Branching on symmetry in a 2-RDM bound: 7 electrons in 5 orbitals of CH₃O···H···SCH₃ with H1 1.19 Å from O and 1.56 Å from S

The reacting complex CH₃O···H···SCH₃, with H1 1.19 Å from O and 1.56 Å from S, in a straight line. Bond lengths in Å: S–C8 1.82. We keep 7 electrons in 5 localized ROHF/6-31G* orbitals of the doublet, and freeze the other 36. Filled in the mean field: 1 = σ(S–C8), 2 = sp(S), 3 = σ(H1–S). Half filled: 4 = p(S). Empty: 5 = σ*(S–C8).

H = Σ h_pq E_pq + ½ Σ (pq|rs)(E_pq E_rs − δ_qr E_ps), where E_pq = a_p†a_q + b_p†b_q, and a and b annihilate up and down electrons. Our bounds are for this finite model, defined by these rounded integrals, with h_pq = h_qp, (pq|rs) = (qp|rs) = (rs|pq) and all others zero. All energies are in millihartree.
h11 = −3187, h22 = −3198, h33 = −3122, h44 = −2889, h55 = −2375, h12 = −200, h13 = −145, h15 = −336, h23 = −204, h25 = −78, h35 = −56
(11|11) = 609, (11|22) = 374, (11|33) = 383, (11|44) = 391, (11|55) = 520, (22|22) = 589, (22|33) = 401, (22|44) = 455, (22|55) = 368, (33|33) = 582, (33|44) = 431, (33|55) = 363, (44|44) = 471, (44|55) = 367, (55|55) = 503
(12|12) = 23, (13|13) = 22, (14|14) = 22, (15|15) = 127, (23|23) = 30, (24|24) = 76, (25|25) = 38, (34|34) = 43, (35|35) = 23, (45|45) = 18
(11|12) = 35, (11|13) = 26, (11|15) = −26, (11|23) = −9, (11|25) = 56, (11|35) = 32, (22|12) = 9, (22|13) = −16, (22|15) = 91, (22|23) = −4, (22|25) = −9, (22|35) = −21, (33|12) = −4, (33|13) = 20, (33|15) = 81, (33|23) = 44, (33|25) = −10, (33|35) = 16, (44|12) = 16, (44|13) = 9, (44|15) = 75, (44|23) = 22, (44|25) = 11, (44|35) = 7, (55|12) = 16, (55|13) = 13, (55|15) = −50, (55|23) = 2, (55|25) = 36, (55|35) = 20
(12|15) = 12, (12|23) = −15, (12|25) = 26, (12|35) = 4, (13|15) = 4, (13|23) = −2, (13|25) = 6, (13|35) = 20, (14|24) = 17, (14|34) = 10, (14|45) = 18, (15|23) = 8, (15|25) = −10, (15|35) = −4, (23|25) = −20, (23|35) = −5, (24|34) = 30, (24|45) = 15, (25|35) = 11, (34|45) = 9

We want a narrow window on the energy E of the lowest doublet. Does symmetry help more than further positivity conditions? The variational 2-RDM (two-electron reduced density matrix) lower bound, or bootstrap, is a semidefinite program. Its unknowns are the one- and two-body moments (expectation values), and it minimizes ⟨H⟩ under conditions that the true state meets. The moments that it finds, the minimizer, need not be those of any state. They can be taken real, and averaged over spin rotations and the changes of orbitals' signs that leave H unchanged. For an open shell, averaging over rotations makes the program smaller but the bound weaker. We start with the sum rules ⟨N⟩ = 7, ⟨E_pq N⟩ = 7⟨E_pq⟩ and ⟨S²⟩ = ¾, and with ⟨O†O⟩ ≥ 0 for every O that removes two electrons (the P condition), adds two (Q) or moves one (G). Our plan from the start is to branch on a symmetry. In the first step we compare that with some cheap conditions, and then we set a target for the gap. At each later step we try further conditions, going on to larger ones, up to a limit, if none gains much. We shortlist them by their results, and from that list keep the cheapest that meets the target, or else the cheapest that gains at least nine tenths as much as the best.

For orbital 1, say, α1 = a1†a1, β1 = b1†b1, α1′ = 1 − α1, n1 = E11, m1 = 2 − n1, q1 = n1 − 1, S1 is its spin, and z1, s1 and d1 project on zero, single and double occupation. A configuration lists the number of electrons in each orbital. The upper bound comes from a trial state, here the lowest doublet eigenvector, at −13243.614. Its main configurations, with their weights rounded down, are 22210 98.6%, 02212 0.98%, 12211 0.14%, 11212 0.07%, 20212 0.05%, 21211 0.02%. Numbers are computed in floating point unless they are called proved. Proved bounds are rounded outwards. Unproved energies and gains can be off by 1 in their last digit, as we round them so that they add up. Working uses the printed numbers, an expectation value given without working uses the unrounded moments, and a 0 may be a small number rounded.

Step 1. P, Q and G give −13244.453, which leaves a gap of 0.839. We show a few of the moments, rounded, in units of 10⁻⁴. We mostly pick ones that differ a lot from the trial state's, or that a test below depends on.
moment | meaning | trial state | minimizer
d5 | σ*(S–C8) doubly occupied | 115 | 123
q4 | excess electrons in p(S) | 0 | 25
s4 | p(S) singly occupied | 10000 | 9975
q4n5 | excess electrons in p(S) times electrons in σ*(S–C8) | 0 | 31
S4·S5 | spin correlation of p(S) and σ*(S–C8) | −10 | 16
E51 | an electron from σ(S–C8) to σ*(S–C8) | −115 | −128
E52² | a pair from sp(S) to σ*(S–C8) | −454 | −626
Against the trial state, the minimizer changes the terms of H that move no electrons by +0.96. Among the others, it saves most on moving a pair from sp(S) to σ*(S–C8) (−0.65), then an electron from σ(S–C8) to σ*(S–C8) (−0.56), then a pair from σ(H1–S) to σ*(S–C8) (−0.36).

To find the numbered tests, we scan thousands of simple inequalities at the minimizer, and pick a few that it breaks, favouring short ones with a large estimated gain. For contrast, we sometimes add one that it meets.

(1) An odd number of electrons in p(S) leaves a net spin. With Y = q4 and T = S4 − 2 S5, Y + 2Tz is odd, so its square is at least 1, and averaging over rotations gives 3Y² + 4T² ≥ 3.
⟨Y²⟩ = ⟨1 − s4⟩ = 10000 − 9975 = 25
⟨T²⟩ = ⟨¾ s4 + 3 s5 − 4 S4·S5⟩ = ¾(9975) + 3(2) − 4(16) ≈ 7423
⟨3Y² + 4T² − 3⟩ = 3(25) + 4(7423) − 30000 = −233, which is impossible. The trial state gives 372. Mixing in 233/605 ≈ 39% of the trial state would repair it, so alone it can close at most that much of the gap.

Erdahl's T1 condition is ⟨O†O + OO†⟩ ≥ 0 for any sum O of products of three annihilators. The three-body terms cancel. T2 is like T1, but for products of a creator followed by two annihilators. T2′ extends T2 by letting each of its two squares add its own single annihilators, on any of the same orbitals, to O. Braces limit O to some orbitals. Three sets in braces give the orbitals for each of O's three factors. Doublet or quartet limits O to that spin.
A condition's cost is its number of Lagrange multipliers: one for an equation or inequality, and r(r + 1)/2 for each spin block with r rows, which makes 1000 for P, Q and G. Its least eigenvalue is that of its matrix at the current minimizer, in the moments' units, with a row for each distinct product of operators. Its gain is the rise in the bound when we add it and solve again.
To search for good orbitals for a type of condition, we estimate the gains of many choices, solve with up to three of the most promising, and list the best. Other candidates may just take the orbitals of a numbered test. In all we solve with 11 conditions, and list 6.
condition | cost | least eigenvalue | gain
(1) alone | 1 | – | 0.002
T1 on {4}{1,5}{1,5} | 11 | −29 | 0.155
(1) for every choice of orbitals | 20 | – | 0.002
T1 on {1,4,5} | 37 | −29 | 0.155
quartet T1 | 55 | 1.5 | 0.000
T2′ on {1,5} | 81 | −0.90 | 0.004

Now consider symmetry. Every term of H changes the number of electrons in {4} by an even amount, so an eigenstate can be taken to have a definite parity there, which is that of the number of singly occupied orbitals.
{4} is odd in the trial state, which requires −1 + s4 = 0. The minimizer has ⟨−1 + s4⟩ = −10000 + 9975 = −25, which shows that it mixes in the other parity.

We can ask that a few orbitals have a positive reduced density matrix, with only the electron numbers and spins that the other orbitals can complete. Its higher moments are new unknowns, shared with any other condition on those orbitals.
We can add the density matrix of such a set with both parities, or branch: solve once with only its even states and once with only its odd ones, and take the lower of the two bounds.
orbitals | both parities | even | odd | gain
{4} | −13244.453 | −13180.467 | −13244.008 | 0.445
As planned, we branch on {4}, which gains more than the best of the conditions above, though we put a low cap on their cost. Adding all of T1 instead would gain 0.547 at a cost of 875. The even branch is already above the trial state, so only the odd one needs more work, and its gap is 0.394. We set a target of 0.03. From now on, a density matrix keeps only the states that can occur in that branch.

Step 2.
moment | meaning | trial state | minimizer
d5 | σ*(S–C8) doubly occupied | 115 | 125
m1n5 | holes in σ(S–C8) times electrons in σ*(S–C8) | 427 | 442
S4·S5 | spin correlation of p(S) and σ*(S–C8) | −10 | 6
E51 | an electron from σ(S–C8) to σ*(S–C8) | −115 | −119
E52 | an electron from sp(S) to σ*(S–C8) | 33 | 23

The negative eigenvalues of the whole T1 matrix, over spin orbitals, add up to −50 in those units, with most weight on products of the orbitals 145 (94%), 245 (4%) and 345 (1%). Those of T2 add up to −305, led by 5†45 (29%), 4†15 (15%), 5†15 (12%) and 1†14 (12%).

(2) This tests the amplitude for moving an electron from σ(S–C8) to σ*(S–C8) with the T1 operators u = a1b4a5, v = a2b4a5 and w = a1b1a4, writing (u,v) for ⟨u†v + vu†⟩.
(u,u) = ⟨α1β4α5 + α1′β4′α5′⟩ = ⟨¼ m1 + ¼ n5 − ¼ m1q4 − ¼ m1n5 + ¼ q4n5 − ⅓ S1·S4 + ⅓ S1·S5 − ⅓ S4·S5⟩ = ¼(222) + ¼(250) − ¼(0) − ¼(442) + ¼(0) − ⅓(−4) + ⅓(−1) − ⅓(6) = 6.5
(v,v) = ⟨α2β4α5 + α2′β4′α5′⟩ = ⟨¼ m2 + ¼ n5 − ¼ m2q4 − ¼ m2n5 + ¼ q4n5 − ⅓ S2·S4 + ⅓ S2·S5 − ⅓ S4·S5⟩ = ¼(22) + ¼(250) − ¼(0) − ¼(43) + ¼(0) − ⅓(−2) + ⅓(0) − ⅓(6) ≈ 56
(w,w) = ⟨α1β1α4 + α1′β1′α4′⟩ = ⟨½ − ½ m1 + ½ q4 + z1 − ½ m1q4⟩ = 5000 − ½(222) + ½(0) + 104 − ½(0) = 4993
(u,v) = ⟨−a2†a1 + a2†a1β4 + a2†a1α5⟩ = ⟨−⅙ E21 + ⅓ E21q4 + ⅙ E21n5 + ⅙ E41E24 − ⅙ E51E25⟩ = −⅙(41) + ⅓(0) + ⅙(82) + ⅙(−9) − ⅙(−41) ≈ 12.2
(u,w) = ⟨a5†b4†b1a4⟩ = ⟨⅙ E51 + ⅙ E51q4 + ⅓ E41E54⟩ = ⅙(−119) + ⅙(0) + ⅓(−542) = −200.5
(v,w) = 0
For O = 20u − 4v + w, (O,O) = 400(6.5) + 16(56) + 4993 − 160(12.2) + 40(−200.5) − 8(0) = −1483, which is impossible. The trial state gives 3777. So alone it can close at most 1483/5260 ≈ 28% of the gap.

A density matrix has a row for each allowed state. Higher moments are chosen to make the least eigenvalue as large as possible, even where kept conditions share them.
We solve with 12 conditions, and list 7.
condition | cost | least eigenvalue | gain
(2) alone | 1 | – | 0.022
density matrix of {4,5} | 4 | −5.8 | 0.001
T1 on {4}{1,5}{1,5} | 11 | −18 | 0.117
T2 on {4}†{1,5}{1,2,5} | 42 | −24 | 0.222
T2′ on {1,5}†{4}{5} | 58 | −25 | 0.160
quartet T2 on {1,2,3,5}†{1,4}{2,4} | 78 | −4.2 | 0.059
doublet T2 on {1,4,5}†{5}{1,4} | 78 | −25 | 0.099
We keep T2 on {4}†{1,5}{1,2,5}, and the gap falls to 0.172.

Step 3. The unit is now 10⁻⁵.
moment | meaning | trial state | minimizer
d5 | σ*(S–C8) doubly occupied | 1153 | 1198
S1·S4 | spin correlation of σ(S–C8) and p(S) | −36 | −14
S2·S4 | spin correlation of sp(S) and p(S) | −18 | 1
S3·S4 | spin correlation of σ(H1–S) and p(S) | −3 | 10
E52² | a pair from sp(S) to σ*(S–C8) | −4538 | −5040

The negative eigenvalues of T2 add up to −683, led by 5†45 (35%), 1†14 (15%), 2†24 (11%) and 4†15 (6%).

(3) This tests the amplitude for moving an electron from sp(S) to σ(H1–S) with the T2′ operators u = a3E34, v = E24a3, w = E34a2 and x = m3a4.
(u,u) = ⟨m3 − z3 − 2 S3·S4⟩ = 40
(v,v) = ⟨½ m2 + ½ m3 − ½ m2m3 + ½ m2q4 − ½ m3q4 − 2 S2·S4⟩ = 149
(w,w) = ⟨½ m2 + ½ m3 − ½ m2m3 − ½ m2q4 + ½ m3q4 − 2 S3·S4⟩ = 132
(x,x) = ⟨m3 + 2 z3⟩ = 128
(u,v) = ⟨½ m3E32 + E42E34⟩ = 39
(u,w) = ⟨−½ E32 + ½ m3E32 + ½ E32q4⟩ = 38
(u,x) = ⟨½ m3 + z3⟩ = 64
(v,w) = ⟨−½ E32²⟩ = −39
(v,x) = ⟨−½ m3E32 + ½ E42E34⟩ = 30
(w,x) = ⟨−½ E32 − ½ m3E32 − ½ E42E34⟩ = 29
For O = 3u − v − w − x, (O,O) = 9(40) + 149 + 132 + 128 − 6(39) − 6(38) − 6(64) + 2(−39) + 2(30) + 2(29) = −37, which is impossible. The trial state gives 126.

(4) The spin of σ*(S–C8) can't pair fully with σ(H1–S) and p(S) at once. They have spin j ≤ 1, and its product with a spin ½ is at least −(j + 1)/2. So S5·(S3 + S4) ≥ −s5.
⟨s5 + S3·S5 + S4·S5⟩ = 92 + 0 + (−79) = 13, so it holds. The trial state gives 67.

(5) W = 5 S4·S5 − 3 S1·S5 vanishes unless σ*(S–C8) has an unpaired electron. If only orbital 4 has one too, W ≥ −15/4, and if only 1 has, W ≥ −¾. If both have, W is ½ in the quartet and −4 or 3 in the doublets. So W ≥ −4 s5.
⟨4 s5 + 5 S4·S5 − 3 S1·S5⟩ = 4(92) + 5(−79) − 3(10) = −57, which is impossible. The trial state gives 81. So alone it can close at most 57/138 ≈ 41% of the gap.

We solve with 11 conditions, and list 10.
condition | cost | least eigenvalue | gain
(5) alone | 1 | – | 0.006
(3) with any coefficients | 10 | −4.1 | 0.002
density matrix of {3,4,5} | 17 | −3.7 | 0.021
density matrix of {2,3,4} | 17 | −3.0 | 0.011
quartet T2 on {1,5}†{2,5}{4,5} | 21 | −15 | 0.018
T2 on {1,5}†{4}{1,5} | 46 | −32 | 0.041
T2′ on {1,5}†{4}{5} | 58 | −10 | 0.008
density matrix of {1,2,4,5} | 58 | −30 | 0.151
T2′ on {5}†{4}{2,5} | 58 | −11 | 0.009
(5) for every choice of orbitals | 60 | – | 0.006
The last addition has cut the gain of T2′ on {1,5}†{4}{5} from 0.160 to 0.008. We keep the density matrix of {1,2,4,5}, and the gap falls to 0.021.

That meets the target. Without branching, the same additions and the density matrix of {4} with both parities would leave 0.072. For comparison, the odd branch would leave 0.141 with all of T1 at a cost of 875, or 0.000 with all of T2′ at a cost of 10455.

For the member of the multiplet with Sz = S, which S₊ annihilates, instead of the average over rotations, P, Q and G alone would cost 2795 and leave an energy gap of 0.000.

For the conditions that we kept, the Lagrange multipliers write H as a constant plus terms with nonnegative expectation values (a sum-of-squares certificate, too long to print). Rounding them and the trial state, checking in exact arithmetic and rounding the result outwards proves that the even branch is at least −13180.467, and that −13243.636 ≤ E ≤ −13243.613.
Evaluating the certificate in the trial state shows where the remaining gap is, rounded so as to add up: 0.007 in Q, 0.011 in G and 0.003 in the density matrix of {1,2,4,5}. The other conditions have under 0.001 each.